Checking a proposed bound for eleven Pauli strings on four qubits

Each site has a spin ½ with Pauli matrices X, Y, Z, and a string is a product of these. A bound on the lowest eigenvalue E₀ is claimed by adding the numbered lines. Is the proof sound, and is the claim true?
  (a) H = −3Z₂ − 2Z₃ − X₄ − 3X₁X₂ − 2Z₁Z₂ + 2Z₁Y₃ + 2X₁X₄ − 2Z₂Z₃ − Z₂Y₃ + Z₃Z₄ − 4X₁Z₂Y₄
    (1) −2Z₁Z₂ + 2Z₁Y₃ − Z₂Y₃ ≥ −3, as the strings commute, and their product keeps the three terms from all being negative
    (2) −3X₁X₂ − 3Z₂ ≥ −3, as when one string is ±1 the rest have mean 0
    (3) −2Z₃ ≥ −2
    (4) −2Z₂Z₃ ≥ −2
    (5) −X₄ ≥ −1
    (6) 2X₁X₄ + Z₃Z₄ − 4X₁Z₂Y₄ ≥ −4, as when one string is ±1 the rest have mean 0
    Claim: E₀ ≥ −15
  (b) H = Z₂ + Z₃ − X₄ − X₁X₂ − Z₁Z₂ − Z₁Y₃ + X₁X₄ − Z₂Z₃ − Z₂Y₃ + Z₃Z₄ + X₁Z₂Y₄
    (1) −X₁X₂ − Z₂Z₃ − Z₁Y₃ ≥ −√3, as these anticommute
    (2) Z₂ ≥ −1
    (3) −Z₁Z₂ + X₁X₄ ≥ −√2, as these anticommute
    (4) Z₃ − Z₂Y₃ ≥ −√2, as these anticommute
    (5) −X₄ + Z₃Z₄ + X₁Z₂Y₄ ≥ −√3, as these anticommute
    Claim: E₀ ≥ −1 − 2√2 − 2√3
  (c) H = Z₂ + Z₃ + X₄ − 2X₁X₂ − 3Z₁Z₂ + 3Z₁Y₃ − 3X₁X₄ − Z₂Z₃ + Z₂Y₃ − 3Z₃Z₄ + 4X₁Z₂Y₄
    (1) −3Z₁Z₂ + 3Z₁Y₃ + Z₂Y₃ ≥ −5, as one term is frustrated
    (2) −2X₁X₂ + Z₂ ≥ −√5, as these anticommute
    (3) Z₃ ≥ −1
    (4) −Z₂Z₃ ≥ −1
    (5) X₄ ≥ −1
    (6) −3X₁X₄ − 3Z₃Z₄ + 4X₁Z₂Y₄ ≥ −√34, as these anticommute
    Claim: E₀ ≥ −8 − √5 − √34

Proved bounds are rounded outwards (lower ones down, upper ones up). Percentages come from the rounded numbers as printed.

(a) Line by line:
(1) (−Z₁Z₂)(Z₁Y₃) = −Z₂Y₃, so when the first two terms are negative the third is positive. The cheapest term to give up leaves −3.
(2) (−3X₁X₂ − 3Z₂)² = 18, so the minimum is −3√2, not −3. It is reached where no one string is ±1.
(3) (−2Z₃)² = 4, so the minimum is −2.
(4) (−2Z₂Z₃)² = 4, so the minimum is −2.
(5) (−X₄)² = 1, so the minimum is −1.
(6) (2X₁X₄ + Z₃Z₄ − 4X₁Z₂Y₄)² = 21, so the minimum is −√21, not −4. It is reached where no one string is ±1.
The left sides add up to H. With lines (2) and (6) corrected, the argument proves only E₀ ≥ −3 − 3√2 − 2 − 2 − 1 − √21 = −8 − 3√2 − √21 ≥ −16.8253, against the claimed −15.

For an upper bound, take these blocks side by side (unnormalized, with Z = 1 on ↑):
  (3 + i)|↑↑↑⟩ + 7|↑↑↓⟩ − |↑↓↑⟩ + (−2 − 3i)|↓↑↑⟩ + (−2 + i)|↓↑↓⟩ + |↓↓↑⟩ + 2|↓↓↓⟩ on sites 1, 2 and 4, with ⟨Z₁⟩ = 37/83, ⟨Z₂⟩ = 71/83, ⟨X₄⟩ = 48/83, ⟨Z₄⟩ = −33/83, ⟨X₁X₂⟩ = 38/83, ⟨X₁X₄⟩ = −42/83, ⟨Z₁Z₂⟩ = 45/83, ⟨X₁Z₂Y₄⟩ = 52/83
  |↑⟩ on site 3, with ⟨Y₃⟩ = 0, ⟨Z₃⟩ = 1
A term's mean is the product of its parts' means in the blocks. This gives ⟨H⟩ = −3·(71/83) − 2 − 48/83 − 3·(38/83) − 2·(45/83) + 2·(−42/83) − 2·(71/83) − 33/83 − 4·(52/83) = −1098/83 ≤ −13.2289. That does not contradict the claim.

On any set of mutually anticommuting strings P, Σ⟨P⟩² ≤ 1, because the operator Σ⟨P⟩P has the mean Σ⟨P⟩² and squares to that same number. These inequalities can be added with weights. The weighted sets
  6 × {Z₂, X₁X₂}
  1 × {X₁X₂, Z₁Y₃, Z₂Z₃}
  4 × {Z₃, Z₁Y₃}
  4 × {X₁X₂, Z₂Z₃, Z₂Y₃}
  6 × {Z₁Z₂, X₁X₄, X₁Z₂Y₄}
  2 × {Z₁Y₃, X₁X₄, Z₃Z₄, X₁Z₂Y₄}
  3 × {X₄, Z₃Z₄, X₁Z₂Y₄}
add up to 6⟨Z₂⟩² + 4⟨Z₃⟩² + 3⟨X₄⟩² + 11⟨X₁X₂⟩² + 6⟨Z₁Z₂⟩² + 7⟨Z₁Y₃⟩² + 8⟨X₁X₄⟩² + 5⟨Z₂Z₃⟩² + 4⟨Z₂Y₃⟩² + 5⟨Z₃Z₄⟩² + 11⟨X₁Z₂Y₄⟩² ≤ 26. By Cauchy–Schwarz, with each squared coupling divided by its coefficient in that sum,
  ⟨H⟩² ≤ 26·(9/6 + 4/4 + 1/3 + 9/11 + 4/6 + 4/7 + 4/8 + 4/5 + 1/4 + 1/5 + 16/11) = 32409/154,
so E₀ ≥ −14.5069. The claim is true, though its proof was not sound.

Hence −14.5069 ≤ E₀ ≤ −13.2289, a gap of 9.7% of the trial energy's depth below the spectrum's mean (at 0). Numerically (uncertified) E₀ ≈ −13.5188, so the lower bound has 77% of the slack.

(b) Line by line:
(1) (−X₁X₂ − Z₂Z₃ − Z₁Y₃)² = 3, so the minimum is −√3.
(2) (Z₂)² = 1, so the minimum is −1.
(3) (−Z₁Z₂ + X₁X₄)² = 2, so the minimum is −√2.
(4) (Z₃ − Z₂Y₃)² = 2, so the minimum is −√2.
(5) (−X₄ + Z₃Z₄ + X₁Z₂Y₄)² = 3, so the minimum is −√3.
The left sides add up to H. So the proof is sound, and E₀ ≥ −1 − 2√2 − 2√3 ≥ −7.2926.

For an upper bound, take these blocks side by side:
  |↑↑↑⟩ − |↑↓↑⟩ + (−1 + i)|↑↓↓⟩ + 6|↓↓↑⟩ + 3|↓↓↓⟩ on sites 1, 2 and 4, with ⟨Z₁⟩ = −41/49, ⟨Z₂⟩ = −47/49, ⟨X₄⟩ = 38/49, ⟨Z₄⟩ = 27/49, ⟨X₁X₂⟩ = 12/49, ⟨X₁X₄⟩ = −18/49, ⟨Z₁Z₂⟩ = 43/49, ⟨X₁Z₂Y₄⟩ = −12/49
  i|↑⟩ + 3|↓⟩ on site 3, with ⟨Y₃⟩ = −3/5, ⟨Z₃⟩ = −4/5
This gives ⟨H⟩ = −47/49 − 4/5 − 38/49 − 12/49 − 43/49 − (−41/49)·(−3/5) − 18/49 − (−47/49)·(−4/5) − (−47/49)·(−3/5) + (−4/5)·(27/49) − 12/49 = −1606/245 ≤ −6.5551.

Hence −7.2926 ≤ E₀ ≤ −6.5551, a gap of 11% of the trial energy's depth below the spectrum's mean (at 0). Numerically E₀ ≈ −6.7005, so the lower bound has 80% of the slack.

(c) Line by line:
(1) (−Z₁Z₂)(Z₁Y₃) = −Z₂Y₃, so when the first two terms are negative the third is negative too. The least value is −7, not −5.
(2) (−2X₁X₂ + Z₂)² = 5, so the minimum is −√5.
(3) (Z₃)² = 1, so the minimum is −1.
(4) (−Z₂Z₃)² = 1, so the minimum is −1.
(5) (X₄)² = 1, so the minimum is −1.
(6) (−3X₁X₄ − 3Z₃Z₄ + 4X₁Z₂Y₄)² = 34, so the minimum is −√34.
The left sides add up to H. With line (1) corrected, the argument proves only E₀ ≥ −7 − √5 − 1 − 1 − 1 − √34 = −10 − √5 − √34 ≥ −18.0671, against the claimed −8 − √5 − √34 ≈ −16.0670.

For an upper bound, take these blocks side by side:
  |↑↑↓⟩ + (1 − i)|↑↓↑⟩ − |↓↓↑⟩ + 5|↓↓↓⟩ on sites 1, 2 and 4, with ⟨Z₁⟩ = ⟨Z₄⟩ = −23/29, ⟨Z₂⟩ = −27/29, ⟨X₄⟩ = ⟨X₁Z₂Y₄⟩ = −10/29, ⟨X₁X₂⟩ = ⟨X₁X₄⟩ = 10/29, ⟨Z₁Z₂⟩ = 25/29
  −i|↑⟩ + 3|↓⟩ on site 3, with ⟨Y₃⟩ = 3/5, ⟨Z₃⟩ = −4/5
This gives ⟨H⟩ = −27/29 − 4/5 − 10/29 − 2·(10/29) − 3·(25/29) + 3·(−23/29)·(3/5) − 3·(10/29) − (−27/29)·(−4/5) + (−27/29)·(3/5) − 3·(−4/5)·(−23/29) + 4·(−10/29) = −62/5 = −12.4. That does not contradict the claim.

The weighted sets
  2 × {Z₂, X₁X₂}
  2 × {Z₃, Z₁Y₃}
  3 × {X₁X₂, Z₂Z₃, Z₂Y₃}
  6 × {Z₁Z₂, X₁X₄, X₁Z₂Y₄}
  6 × {Z₁Y₃, X₁X₄, Z₃Z₄, X₁Z₂Y₄}
  2 × {X₄, Z₃Z₄, X₁Z₂Y₄}
add up to 2⟨Z₂⟩² + 2⟨Z₃⟩² + 2⟨X₄⟩² + 5⟨X₁X₂⟩² + 6⟨Z₁Z₂⟩² + 8⟨Z₁Y₃⟩² + 12⟨X₁X₄⟩² + 3⟨Z₂Z₃⟩² + 3⟨Z₂Y₃⟩² + 8⟨Z₃Z₄⟩² + 14⟨X₁Z₂Y₄⟩² ≤ 21. By Cauchy–Schwarz,
  ⟨H⟩² ≤ 21·(1/2 + 1/2 + 1/2 + 4/5 + 9/6 + 9/8 + 9/12 + 1/3 + 1/3 + 9/8 + 16/14) = 904/5,
so E₀ ≥ −13.4462. The claim is true, though its proof was not sound.

Hence −13.4462 ≤ E₀ ≤ −12.4, a gap of 8.4% of the trial energy's depth below the spectrum's mean (at 0). Numerically E₀ ≈ −12.8000, so the lower bound has 62% of the slack.